A sum of squares for spinless fermions on a graph of five sites and five bonds

The c are fermion operators, and n = c†c. There are N particles. Enclose the lowest eigenvalue E₀ of
  (a) H = 3n₁n₂ + 3n₂n₃ + 3n₂n₄ + 3n₃n₄ + 3n₄n₅ + (2c†₁c₂ + 2c†₂c₃ + 2c†₂c₄ + 2c†₃c₄ + 2c†₄c₅ + h.c.); N = 2
  (b) H = −2n₁n₂ − 2n₂n₃ + 3n₂n₄ − 2n₃n₄ − 2n₄n₅ − (2c†₁c₂ + 3c†₂c₃ + c†₂c₄ + 3c†₃c₄ + 2c†₄c₅ + h.c.); N = 3

Bounds are rounded outwards (lower ones down, upper ones up). Unless stated otherwise, percentages come from the rounded numbers as printed.

(a) The aim is to write the energy as a constant plus squares A†A, whose means cannot be negative. H is unchanged by complex conjugation and the site permutation (1 5)(2 4). Average the ground state over the group that these generate, and write ≃ between operators that then have equal means. Then H ≃ 8c†₁c₂ + 8c†₂c₃ + 4c†₂c₄ + 6n₁n₂ + 6n₂n₃ + 3n₂n₄. Take
  A₁ = 5c₂ + 6c₃ + 4c₄ + 2n₄c₃ + 4n₅c₄
    A₁†A₁ = 25n₂ + 36n₃ + 16n₄ + 28n₃n₄ + 48n₄n₅ + (30c†₂c₃ + 20c†₂c₄ + 24c†₃c₄ + 10n₄c†₂c₃ + 20n₅c†₂c₄ + 24n₅c†₃c₄ + h.c.) ≃ 41n₂ + 36n₃ + 108c†₂c₃ + 40c†₂c₄ + 48n₁n₂ + 28n₂n₃ + 48n₁c†₂c₃ + 40n₁c†₂c₄ + 20n₂c†₃c₄
  A₂ = 6c†₂ − 4n₂c†₁ − 3n₃c†₂ − 3n₄c†₂
    A₂†A₂ = 36 − 20n₂ − 27n₃ − 27n₄ − 16n₁n₂ + 27n₂n₃ + 27n₂n₄ + 18n₃n₄ − 18n₂n₃n₄ + (24c†₁c₂ − 12n₃c†₁c₂ − 12n₄c†₁c₂ + h.c.) ≃ 36 − 47n₂ − 27n₃ + 48c†₁c₂ − 16n₁n₂ + 45n₂n₃ + 27n₂n₄ − 24n₃c†₁c₂ − 24n₄c†₁c₂ − 18n₂n₃n₄
  A₃ = 10 − 10n₅ + 4c†₂c₄ + 5c†₃c₄ + 10c†₄c₅ + 3n₂n₄ + 3n₃n₄
    A₃†A₃ = 100 + 41n₄ + 53n₂n₄ + 44n₃n₄ − 100n₄n₅ + 18n₂n₃n₄ − 60n₂n₄n₅ − 60n₃n₄n₅ + (40c†₂c₄ + 50c†₃c₄ + 100c†₄c₅ + 30n₂c†₄c₅ + 30n₃c†₄c₅ − 20n₄c†₂c₃ − 40n₅c†₂c₄ − 50n₅c†₃c₄ + h.c.) ≃ 100 + 41n₂ + 200c†₁c₂ + 100c†₂c₃ + 80c†₂c₄ − 100n₁n₂ + 44n₂n₃ + 53n₂n₄ − 100n₁c†₂c₃ − 80n₁c†₂c₄ − 40n₂c†₃c₄ + 60n₃c†₁c₂ + 60n₄c†₁c₂ − 60n₁n₂n₃ − 60n₁n₂n₄ + 18n₂n₃n₄
  (Σn − 2) ≃ −2 + 2n₁ + 2n₂ + n₃, whose mean is 0
Let W = 4A₁†A₁ + 5A₂†A₂ + 2A₃†A₃ − 5(Σn − 2), and compare it with the energy term by term:
operator | coefficient in W | in 80H
c†₁c₂ | 5·48 + 2·200 = 640 | 640
c†₂c₃ | 4·108 + 2·100 = 632 | 640
c†₂c₄ | 4·40 + 2·80 = 320 | 320
n₁n₂ | 4·48 + 5·(−16) + 2·(−100) = −88 | 480
n₂n₃ | 4·28 + 5·45 + 2·44 = 425 | 480
n₂n₄ | 5·27 + 2·53 = 241 | 240
n₂ | 4·41 + 5·(−47) + 2·41 − 5·2 = 1 | 0
n₂c†₃c₄ | 4·20 + 2·(−40) = 0 | 0
n₁c†₂c₄ | 4·40 + 2·(−80) = 0 | 0
n₃ | 4·36 + 5·(−27) − 5 = 4 | 0
n₁c†₂c₃ | 4·48 + 2·(−100) = −8 | 0
n₃c†₁c₂ | 5·(−24) + 2·60 = 0 | 0
n₄c†₁c₂ | 5·(−24) + 2·60 = 0 | 0
n₂n₃n₄ | 5·(−18) + 2·18 = −54 | 0
n₁n₂n₄ | 2·(−60) = −120 | 0
n₁n₂n₃ | 2·(−60) = −120 | 0
n₁ | −5·2 = −10 | 0
1 | 5·36 + 2·100 − 5·(−2) = 390 | 0
So 80H ≃ W − 390 + 10n₁ − n₂ − 4n₃ + 8c†₂c₃ + 568n₁n₂ + 55n₂n₃ − n₂n₄ + 8n₁c†₂c₃ + 120n₁n₂n₃ + 120n₁n₂n₄ + 54n₂n₃n₄. As ⟨W⟩ ≥ 0 and products of n's have means in [0, 1] and the other terms in [−½, ½], E₀ ≥ (−390 − 1 − 4 − 4 − 1 − 4)/80 = −5.05.

For an upper bound, take the state (unnormalized; a ket lists its sites' occupations, and its own creation operators stand in the order of those sites):
  |11000⟩ + 4|10100⟩ − 7|10010⟩ + 6|10001⟩ − 3|01100⟩ + 5|01010⟩ − 7|01001⟩ − 3|00110⟩ + 4|00101⟩ + |00011⟩ on sites 1, 2, 3, 4 and 5, with ⟨c†₁c₂⟩ = ⟨c†₄c₅⟩ = −89/211, ⟨c†₂c₃⟩ = ⟨c†₃c₄⟩ = −39/211, ⟨c†₂c₄⟩ = −23/211, ⟨n₁n₂⟩ = ⟨n₄n₅⟩ = 1/211, ⟨n₂n₃⟩ = ⟨n₃n₄⟩ = 9/211, ⟨n₂n₄⟩ = 25/211
This gives 8·(−89/211) + 8·(−39/211) + 4·(−23/211) = −1116/211 from the hopping and 6·(1/211) + 6·(9/211) + 3·(25/211) = 135/211 from the interaction. So ⟨H⟩ = −981/211 ≤ −4.6492.

Hence −5.05 ≤ E₀ ≤ −4.6492, a gap of 7.6% of the energy that the trial state gains by hopping (5.289). Numerically (uncertified) E₀ ≈ −4.6594, so the lower bound has 97% of the slack. Of the unrounded lower bound's slack in the ground state, in shares rounded to add up, the squares in turn hold 2%, 16%, 18%, and the leftover terms 64%.

(b) Average as before. Then H ≃ −8c†₁c₂ − 12c†₂c₃ − 2c†₂c₄ − 4n₁n₂ − 4n₂n₃ + 3n₂n₄. Take
  A₁ = 5c₂ − 10c₃ + 5n₁c₂ + 10n₂c₃ − 5n₃c₂ + 2n₄c₂
    A₁†A₁ = 25n₂ + 100n₃ + 75n₁n₂ − 125n₂n₃ + 24n₂n₄ − 50n₁n₂n₃ + 20n₁n₂n₄ − 20n₂n₃n₄ − (50c†₂c₃ + 50n₁c†₂c₃ + 20n₄c†₂c₃ + h.c.) ≃ 25n₂ + 100n₃ − 100c†₂c₃ + 75n₁n₂ − 125n₂n₃ + 24n₂n₄ − 100n₁c†₂c₃ − 40n₂c†₃c₄ − 50n₁n₂n₃ + 20n₁n₂n₄ − 20n₂n₃n₄
  A₂ = c†₂ + 4n₁c†₂ + 8n₂c†₁ − n₄c†₂
    A₂†A₂ = 1 + 24n₁ + 63n₂ − n₄ − 88n₁n₂ − 8n₁n₄ + n₂n₄ + 8n₁n₂n₄ − (40c†₁c₂ − 8n₄c†₁c₂ + h.c.) ≃ 1 + 24n₁ + 62n₂ − 80c†₁c₂ − 88n₁n₂ − 8n₁n₄ + n₂n₄ + 16n₄c†₁c₂ + 8n₁n₂n₄
  A₃ = 8c†₂ + 11c†₃ + 17c†₄ − 4n₂c†₄ + 6n₄c†₃ − 4n₅c†₄
    A₃†A₃ = 474 − 184n₂ − 121n₃ − 121n₄ − 120n₅ + 120n₂n₄ + 32n₂n₅ − 168n₃n₄ + 120n₄n₅ − 32n₂n₄n₅ − (88c†₂c₃ + 104c†₂c₄ + 289c†₃c₄ − 68n₂c†₃c₄ + 48n₄c†₂c₃ − 32n₅c†₂c₄ − 68n₅c†₃c₄ + h.c.) ≃ 474 − 120n₁ − 305n₂ − 121n₃ − 754c†₂c₃ − 208c†₂c₄ + 120n₁n₂ + 32n₁n₄ − 168n₂n₃ + 120n₂n₄ + 136n₁c†₂c₃ + 64n₁c†₂c₄ + 40n₂c†₃c₄ − 32n₁n₂n₄
  A₄ = 4 − 4n₅ + c†₂c₄ − 4c†₄c₅ + n₂n₄
    A₄†A₄ = 16 + n₄ + 8n₂n₄ − 16n₄n₅ − 8n₂n₄n₅ + (4c†₂c₄ − 16c†₄c₅ − 4n₂c†₄c₅ − 4n₅c†₂c₄ + h.c.) ≃ 16 + n₂ − 32c†₁c₂ + 8c†₂c₄ − 16n₁n₂ + 8n₂n₄ − 8n₁c†₂c₄ − 8n₄c†₁c₂ − 8n₁n₂n₄
  (Σn − 3) ≃ −3 + 2n₁ + 2n₂ + n₃, whose mean is 0
Let W = A₁†A₁ + 4A₂†A₂ + A₃†A₃ + 8A₄†A₄ + 16(Σn − 3):
operator | in W | in 72H
c†₁c₂ | 4·(−80) + 8·(−32) = −576 | −576
c†₂c₃ | −100 − 754 = −854 | −864
c†₂c₄ | −208 + 8·8 = −144 | −144
n₁n₂ | 75 + 4·(−88) + 120 + 8·(−16) = −285 | −288
n₂n₃ | −125 − 168 = −293 | −288
n₂n₄ | 24 + 4 + 120 + 8·8 = 212 | 216
n₁n₂n₃ | −50 | 0
n₁c†₂c₃ | −100 + 136 = 36 | 0
n₁n₂n₄ | 20 + 4·8 − 32 + 8·(−8) = −44 | 0
n₂ | 25 + 4·62 − 305 + 8 + 16·2 = 8 | 0
n₂n₃n₄ | −20 | 0
n₃ | 100 − 121 + 16 = −5 | 0
n₂c†₃c₄ | −40 + 40 = 0 | 0
n₄c†₁c₂ | 4·16 + 8·(−8) = 0 | 0
n₁ | 4·24 − 120 + 16·2 = 8 | 0
n₁n₄ | 4·(−8) + 32 = 0 | 0
n₁c†₂c₄ | 64 + 8·(−8) = 0 | 0
1 | 4 + 474 + 8·16 + 16·(−3) = 558 | 0
So 72H ≃ W − 558 − 8n₁ − 8n₂ + 5n₃ − 10c†₂c₃ − 3n₁n₂ + 5n₂n₃ + 4n₂n₄ − 36n₁c†₂c₃ + 50n₁n₂n₃ + 44n₁n₂n₄ + 20n₂n₃n₄. Thus E₀ ≥ (−558 − 8 − 8 − 5 − 3 − 18)/72 = −25/3 ≥ −8.3334.

For an upper bound, take the state:
  |11100⟩ + 3|11010⟩ + 5|11001⟩ + 4|10110⟩ + 6|10101⟩ + 5|10011⟩ + 2|01110⟩ + 4|01101⟩ + 3|01011⟩ + |00111⟩ on sites 1, 2, 3, 4 and 5, with ⟨c†₁c₂⟩ = ⟨c†₄c₅⟩ = 47/142, ⟨c†₂c₃⟩ = ⟨c†₃c₄⟩ = 45/142, ⟨c†₂c₄⟩ = 17/142, ⟨n₁n₂⟩ = ⟨n₄n₅⟩ = 35/142, ⟨n₂n₃⟩ = ⟨n₃n₄⟩ = 21/142, ⟨n₂n₄⟩ = 11/71
This gives −8·(47/142) − 12·(45/142) − 2·(17/142) = −475/71 from the hopping and −4·(35/142) − 4·(21/142) + 3·(11/71) = −79/71 from the interaction. So ⟨H⟩ = −554/71 ≤ −7.8028.

Hence −8.3334 ≤ E₀ ≤ −7.8028, a gap of 7.9% of the energy that the trial state gains by hopping (6.690). Numerically E₀ ≈ −7.8178, so the lower bound has 97% of the slack. The squares hold 5%, 3%, 2%, 19%, and the leftover terms 71%.